Entropy of the five-colouring problem on the diamond lattice

The infinite diamond lattice has sites A and B in each cell (x,y,z). The bonds are A–B, A–B(−1,0,0), A–B(0,−1,0), A–B(0,0,−1) and their translates, where a bare letter means cell 0. Each site has one of the colours a, b, c, d, e, and δᵢⱼ is 1 for equal colours and 0 otherwise. The Boltzmann weight has a factor (1 − δᵢⱼ) for each bond. Z sums these weights on a box of N sites with free boundaries. Bound p = lim (ln Z)/N, the entropy per site.

Bounds are rounded outwards (lower ones down, upper ones up). Gaps and percentages come from the printed numbers, unless stated otherwise.

Give the states a, b, c, d, e independent probabilities (1/3, 0, 1/3, 0, 1/3) on A; (0, 1/2, 0, 1/2, 0) on B, which breaks no exclusion. No state has an entropy above p, so p ≥ 0.8958.

Order the sites by z, then y, then x, then letter, and write the weight as a product of one factor W per site, which depends on that site and on a few earlier ones, its shield. Summing over the last site turns its W into a number R(shield), and so on backwards, so each site multiplies Z by between min R and max R. Moving a positive factor from some sites in one W to their translates in another leaves p unchanged, and can make R more even. Each site is numbered 0, and its shield 1, 2, … is the first k of its list, but always includes those before the semicolon, with which it interacts.
A: B(−1,0,0), B(0,−1,0), B(0,0,−1); B(1,−1,0), B(0,1,−1), B(1,0,−1), B(1,1,−1), B(2,−1,0)
B: A; B(1,−1,0), B(0,1,−1), B(1,0,−1), B(−1,0,0), B(1,1,−1), B(2,−1,0), B(0,2,−1)
Shield states are listed up to permuting the colours. States that break an exclusion within the shield cannot occur, and are left out.

With nothing moved, only the sites that interact with site 0 matter.
A: W = (1 − δ₀₁)(1 − δ₀₂)(1 − δ₀₃), so R(aaa) = 4, R(aab) = R(aba) = R(abb) = 3, R(abc) = 2.
B: W = (1 − δ₀₁), and R = 4 always.
Hence 2 × 4 ≤ e^(2p) ≤ 4 × 4, and 1.039 ≤ p ≤ 1.387.

At k = 2, move factors from 1,2 of A to 0,2 of B.
A: W = (1 − δ₀₁)(1 − δ₀₂)(1 − δ₀₃) · (3/4)^δ₁₂, so R(aaa) = R(aba) = R(abb) = 4×3/4 = 3, R(aab) = 3×3/4 = 9/4, R(abc) = 2.
B: W = (1 − δ₀₁) · (4/3)^δ₀₂, so R(aa) = 4, R(ab) = 4/3 + 3 = 13/3.
Hence 2 × 4 ≤ e^(2p) ≤ 3 × 13/3, and 1.039 ≤ p ≤ 1.283.

At k = 4, move factors from 1,2 of A to 0,2 of B; 1,3 of A to 0,4 of B; 2,3 of A to 0,3 of B and 1,2 of B to 0,4 of A.
A: W = (1 − δ₀₁)(1 − δ₀₂)(1 − δ₀₃) · (4/5)^(δ₁₂ + δ₁₃ + δ₂₃) · (12/13)^δ₀₄, so R(aaaa) = 4×0.512 = 2.048, R(aaab) = 0.473 + 3×0.512 = 2.009, R(aabc) = R(abac) = R(abbc) = 0.738 + 2×0.800 = 2.338, R(abca) = R(abcb) = R(abcc) = 2 = 2.000, R(abcd) = 0.923 + 1 = 1.923, and otherwise R = 2.400.
B: W = (1 − δ₀₁) · (5/4)^(δ₀₂ + δ₀₃ + δ₀₄) · (13/12)^δ₁₂, so R(aaaa) = 13/3, R(aaab) = R(aaba) = 221/48, R(aabb) = 949/192, R(aabc) = 39/8, R(abaa) = 5/4 + 3 = 17/4, R(abab) = R(abba) = 73/16, R(abac) = R(abca) = 9/2, R(abbb) = 125/64 + 3 = 317/64, R(abbc) = R(abcb) = R(abcc) = 77/16, R(abcd) = 19/4.
Hence, rounding outwards, 1.923 × 17/4 ≤ e^(2p) ≤ 2.400 × 317/64, and 1.050 ≤ p ≤ 1.238.

Next, arbitrary moved factors are optimized for each side separately, the lower one by a local search. The upper bound is then the Markov entropy decomposition, which replaces the entropy per site by that of a site given its shield. Gaps are relative to Δ ≈ 1.17, the midpoint of the best bounds.
k | shield states | p ≥ | p ≤ | gap/Δ | time
1 | 6 | 1.039 | 1.387 | 30% | 0.1 s
2 | 7 | 1.049 | 1.283 | 20% | 0.1 s
3 | 10 | 1.063 | 1.283 | 19% | 0.1 s
4 | 30 | 1.113 | 1.195 | 7.0% | 0.2 s
5 | 89 | 1.124 | 1.195 | 6.1% | 0.4 s
6 | 352 | 1.144 | 1.194 | 4.3% | 2 s
7 | 1,508 | 1.148 | 1.194 | 3.9% | 13 s
8 | 6,835 | 1.150 | 1.194 | 3.8% | 3 s

Adding B(1,−1,0) for A and B(1,0,−1) for B at k = 4 divides the gap by 2.7, while adding B(2,−1,0) for A and B(0,2,−1) for B at k = 8 removes 4.3% of it. The Bethe approximation, 1.1632, is not excluded by the bounds. At k = 6, the upper bound is 1.387 with nothing moved, no better with one-site factors, 1.228 with pairs and 1.194 with triples, as with all factors. Leaving one site that doesn't interact with site 0 out of a k = 6 shield raises the unrounded upper bound by these shares of Δ: for A, B(1,−1,0) 0.018%, B(0,1,−1) 0.046%, B(1,0,−1) 0.057%; for B, B(1,−1,0) 7.0%, B(0,1,−1) 7.6%, B(1,0,−1) 7.4%, B(−1,0,0) 0.10%, B(1,1,−1) 0.10%.